Exactly solvable pieces for the spin-3/2 Heisenberg model on the frustrated bilayer kagome lattice, J = (1, 1, 1/2)

Spins 3/2 sit on the infinite frustrated bilayer kagome lattice. Its 2D cell has six sites (A1 to A6), and A3(−1,1) is A3 shifted by (−1,1) cells. Each cell's 27 bonds form three symmetry classes:
class 1, J₁ = 1: A1–A3, A1–A3(−1,1), A1–A5, A1–A5(0,1), A2–A4, A2–A4(1,−1), A2–A6, A2–A6(1,0), A3–A5, A3–A5(1,0), A4–A6, A4–A6(0,1) (in a layer, making separate nets)
class 2, J₂ = 1: A1–A4, A2–A3, A5–A6 (rungs, making dimers)
class 3, J₃ = 1/2: A1–A2, A1–A2(−1,1), A1–A6, A1–A6(0,1), A2–A5, A2–A5(1,0), A3–A4, A3–A4(1,−1), A3–A6, A3–A6(1,0), A4–A5, A4–A5(0,1) (diagonals between the layers, making a connected net)
H = Σ J Sᵢ·Sⱼ counts each bond once, with ħ = 1. Bound the ground-state energy per site, e.

Decimal bounds are rounded outwards (lower ones down, upper ones up). Gaps and percentages come from the printed numbers.

Let cₖ be the mean of ⟨S·S⟩ over class k. The classes have 2, 1/2 and 2 bonds per site, so e = 2c₁ + (1/2)c₂ + c₃. An operator inequality on a small piece, averaged over its symmetry copies, constrains c₁, c₂ and c₃ in any state. Minimizing e under such constraints gives a lower bound. A piece's sites are numbered as listed, and a sum of spins shares its letter with its quantum number.

Single bonds allow −15/4 ≤ c₁, c₂, c₃ ≤ 9/4, so e ≥ −105/8, with the optimum c = (−15/4, −15/4, −15/4).

Stars.
(a) On the five-arm star {A1, A3, A4, A5, A5(0,1), A3(−1,1)}, K = S₂+…+S₆ and T = S₁+K give S₁·K = (1/2)T(T+1) − (1/2)K(K+1) − 15/8, with minimum −51/4 at (K, T) = (15/2, 6) (next −45/4 at (13/2, 5), then −39/4 at (11/2, 4)). Its bonds 1–2, 1–4, 1–5, 1–6 (class 1) and 1–3 (class 2) give 4c₁ + c₂ ≥ −51/4, which the last optimum's −75/4 violates.
(b) On the nine-arm star {A1, A2, A3, A4, A5, A6, A5(0,1), A6(0,1), A2(−1,1), A3(−1,1)}, K = S₂+…+S₁₀ and T = S₁+K give S₁·K = (1/2)T(T+1) − (1/2)K(K+1) − 15/8, with minimum −87/4 at (K, T) = (27/2, 12) (next −81/4 at (25/2, 11), then −75/4 at (23/2, 10)). Its bonds 1–3, 1–5, 1–7, 1–10 (class 1), 1–4 (class 2) and 1–2, 1–6, 1–8, 1–9 (class 3) give 4c₁ + c₂ + 4c₃ ≥ −87/4, which the last optimum's −135/4 violates.
By (a) and (b), e = (1/4)(4c₁ + c₂) + (1/4)(4c₁ + c₂ + 4c₃) ≥ −51/16 − 87/16 = −69/8, now at c = (−21/8, −9/4, −9/4).

Simplices.
(c) On the triangle {A1, A3, A5}, T = S₁+S₂+S₃ gives S₁·S₂ + S₁·S₃ + S₂·S₃ = (1/2)T(T+1) − 45/8, with minimum −21/4 at T = 1/2 (next −15/4 at 3/2, then −5/4 at 5/2). Its three bonds of class 1 give 3c₁ ≥ −21/4, which the last optimum's −63/8 violates.
(d) On the 6-site simplex {A1, A2, A3, A4, A5, A6}, T = S₁+…+S₆ gives (the sum of all pairs' products among S₁, S₂, S₃, S₄, S₅, S₆) = (1/2)T(T+1) − 45/4, with minimum −45/4 at T = 0 (next −41/4 at 1, then −33/4 at 2). Its six class-1, three class-2 and six class-3 bonds give 6c₁ + 3c₂ + 6c₃ ≥ −45/4, which the last optimum's −36 violates.
By (c) and (d), e = (1/3)(3c₁) + (1/6)(6c₁ + 3c₂ + 6c₃) ≥ −7/4 − 15/8 = −29/8, now at c = (−7/4, 9/4, −5/4).

Complete multipartite pieces gain nothing, as c = (−7/4, 9/4, −5/4) still satisfies all 17 inequalities kept for these pieces, which aren't listed here.

Pieces with weighted inner bonds.
(e) On the bow tie {A1, A3, A5, A5(0,1), A3(−1,1)}, K = S₂+S₃, L = S₄+S₅, M = K+L and T = S₁+M give 4S₁·M + 3S₄·S₅ + 3S₂·S₃ = 2T(T+1) − 2M(M+1) + (3/2)L(L+1) + (3/2)K(K+1) − 30, with minimum −69/2 at (K, L, M, T) = (1, 1, 2, 1/2), (1, 2, 3, 3/2) and (2, 2, 4, 5/2) (next −63/2), up to swapping like groups of sites. Its six bonds of class 1, counted with their weights, give 22c₁ ≥ −69/2, which the last optimum's −77/2 violates.
By (d) and (e), e = (1/6)(6c₁ + 3c₂ + 6c₃) + (1/22)(22c₁) ≥ −15/8 − 69/44 = −303/88, now at c = (−69/44, 3/4, −15/22).

Trial states give upper bounds.
Point the spins in a plane, with A1 at 0°, A2 at 0°, A3 at 120°, A4 at 120°, A5 at 240°, A6 at 240° in every cell. Then c₁ = (9/4)cos 120°, c₂ = (3/4)cos 0° + (3/2)cos 120° and c₃ = (3/4)cos 0° + (3/2)cos 120°, so e ≤ −9/4 = −2.25.
Put A4, A5 and A6 down and A1, A2 and A3 up in every cell. Then 8 of 12, 1 of 3 and 8 of 12 bonds are antiparallel, so c = (−3/4, 3/4, −3/4) and e ≤ −15/8 = −1.875.
On each antiparallel bond of class 1 or 2, with i up and j down, now apply exp(−2iθ SˣᵢSʸⱼ), and write s = sin θ, u = cos θ. These gates commute, and a partner of spin S shortens a site's mean spin by u^(2S). Summing 2S over a site's partners gives m = 9 (A1, A4), 12 (A2, A5) and 6 (A3, A6). With g = uᵐ⁻¹, a gated bond's ⟨S·S⟩ is multiplied by gᵢgⱼ + s(gᵢ + gⱼ), and any other's by u^(2S) for each partner that its ends don't share:
  c₁ = (3/4)u⁹ − (3/4)u¹⁶ − (3/4)u¹⁹ − (3/4)su⁵ − (3/4)su⁸ − (3/2)su¹¹
  c₂ = −(3/4)u¹⁶ + (3/2)u¹⁸ − (3/2)su⁸
  c₃ = −(3/8)u¹² − (3/8)u²⁴
At s = 0.14, c ≈ (−0.9608, 0.4211, −0.6287) and e ≤ −2.3397.
Or isolate the tetrahedron {A1, A2, A3, A4} and the bond {A5, A6}, repeated in every cell. Rotation-averaged ground states make all other bonds vanish. On {A1, A2, A3, A4}, K = S₁+S₂, L = S₃+S₄ and T = K+L give K·L + (1/2)S₃·S₄ + (1/2)S₁·S₂ = (1/2)T(T+1) − (1/4)L(L+1) − (1/4)K(K+1) − 15/4, with minimum −39/4 at (K, L, T) = (3, 3, 0). So e ≤ (−39/4 − 15/4)/6 = −9/4 = −2.25.

Each row keeps the pieces above it, except in the last column. Gaps run from the exact fractions above to the −2.3397 of the gated state, relative to its magnitude.
pieces added | inequalities kept for these pieces (the strongest for each left side) | e ≥ | gap | e ≥ from these and single bonds
single bonds | 6 | −13.1250 | 461% | −13.1250
stars | 19 | −8.6250 | 269% | −8.6250
simplices | 6 | −3.6250 | 55% | −3.6250
complete multipartite pieces | 17 | −3.6250 | 55% | −6.3750
pieces with weighted inner bonds | 1298 | −3.4432 | 47% | −3.4432
The last column also rests on:
  4c₁ + 2c₂ + 3c₃ ≥ −45/4, from equal weights on the triangular bipyramid {A3, A4, A5, A1, A2}
  4c₁ + c₂ + 4c₃ ≥ −45/4, from equal weights on the triangular bipyramid {A2, A3, A5, A1, A4}
  20c₁ + 10c₂ + 20c₃ ≥ −75/2, from weights 4 (3–4, 3–5, 3–6, 4–5, 4–6, 5–6), 3 (1–3, 1–4, 1–5, 1–6, 2–3, 2–4, 2–5, 2–6) and 2 (1–2) on the 6-site simplex {A1, A2, A3, A4, A5, A6}
  for complete multipartite pieces, e = (4/5)c₁ + (1/5)(4c₁ + 2c₂ + 3c₃) + (1/10)(4c₁ + c₂ + 4c₃) ≥ −3 − 9/4 − 9/8 = −51/8
  for pieces with weighted inner bonds, e = (1/22)(22c₁) + (1/20)(20c₁ + 10c₂ + 20c₃) ≥ −69/44 − 15/8 = −303/88
Of the inequalities kept in all rows together, 1332 aren't printed above, as no bound in the table needs them.

So −3.4432 ≤ e ≤ −2.3397. The gated state leaves slack 2.9763 in (d) and 13.3624 in (e). Multiplied by 1/6 and 1/22, that is 45% and 55% of the gap of 1.1035. With e ≤ −2.3397, single bonds and the lettered inequalities force −1.569 ≤ c₁ ≤ −0.464; c₃ ≥ −2.536.

Varying J₃ alone also uses:
  2c₁ + 8c₃ ≥ −33/2, from weights 2 (1–2, 1–3, 1–4, 1–5) and 1 (2–3, 4–5) on the bow tie {A1, A2, A6, A6(0,1), A2(−1,1)}
  22c₁ + 4c₂ ≥ −87/2, from weights 4 (1–2, 1–3, 1–4, 1–5, 1–6) and 3 (3–4, 5–6) on the 6-site piece {A1, A4, A3, A5, A5(0,1), A3(−1,1)}
  12c₁ + 4c₂ + 12c₃ ≥ −24, from weights 2 (1–2, 1–3, 1–4, 1–5, 1–6, 1–7, 1–8, 1–9) and 1 (2–3, 2–4, 2–5, 3–4, 3–5, 4–5, 6–7, 6–8, 6–9, 7–8, 7–9, 8–9) on the 9-site piece {A1, A2, A3, A5, A6, A5(0,1), A6(0,1), A2(−1,1), A3(−1,1)}
  16c₁ + 28c₃ ≥ −63, from weights 4 (1–2, 1–3, 1–4, 1–5, 1–6, 1–7, 1–8, 1–9) and 3 (2–3, 4–5, 6–7, 8–9) on the four-triangle windmill {A1, A2, A5, A3, A6, A5(0,1), A2(−1,1), A6(0,1), A3(−1,1)}
  44c₁ + 12c₂ + 44c₃ ≥ −93, from weights 8 (1–2, 1–3, 1–4, 1–5, 1–6, 1–7, 1–8, 1–9) and 3 (2–3, 2–4, 2–5, 3–4, 3–5, 4–5, 6–7, 6–8, 6–9, 7–8, 7–9, 8–9) on the 9-site piece {A1, A2, A3, A5, A6, A5(0,1), A6(0,1), A2(−1,1), A3(−1,1)}
The bound is then a broken line:
J₃ | optimal c | e ≥
0 to 3/14 | (−57/44, −15/4, 57/44) | −393/88 + (57/22)J₃
3/14 to 1/2 | (−69/44, −9/4, 9/11) | −375/88 + (18/11)J₃
1/2 to 3/4 | (−69/44, 3/4, −15/22) | −243/88 − (15/11)J₃
3/4 to 11/12 | (−69/44, 15/8, −93/88) | −387/176 − (93/44)J₃
11/12 to 1 | (−69/44, 9/4, −51/44) | −177/88 − (51/22)J₃
1 to 17/16 | (−49/44, 9/4, −71/44) | −97/88 − (71/22)J₃
17/16 to 19/16 | (−7/8, 15/8, −7/4) | −13/16 − (7/2)J₃
19/16 to 7/4 | (−7/12, 3/2, −23/12) | −5/12 − (23/6)J₃
7/4 to 2 | (−1/4, 3/4, −2) | −1/8 − 4J₃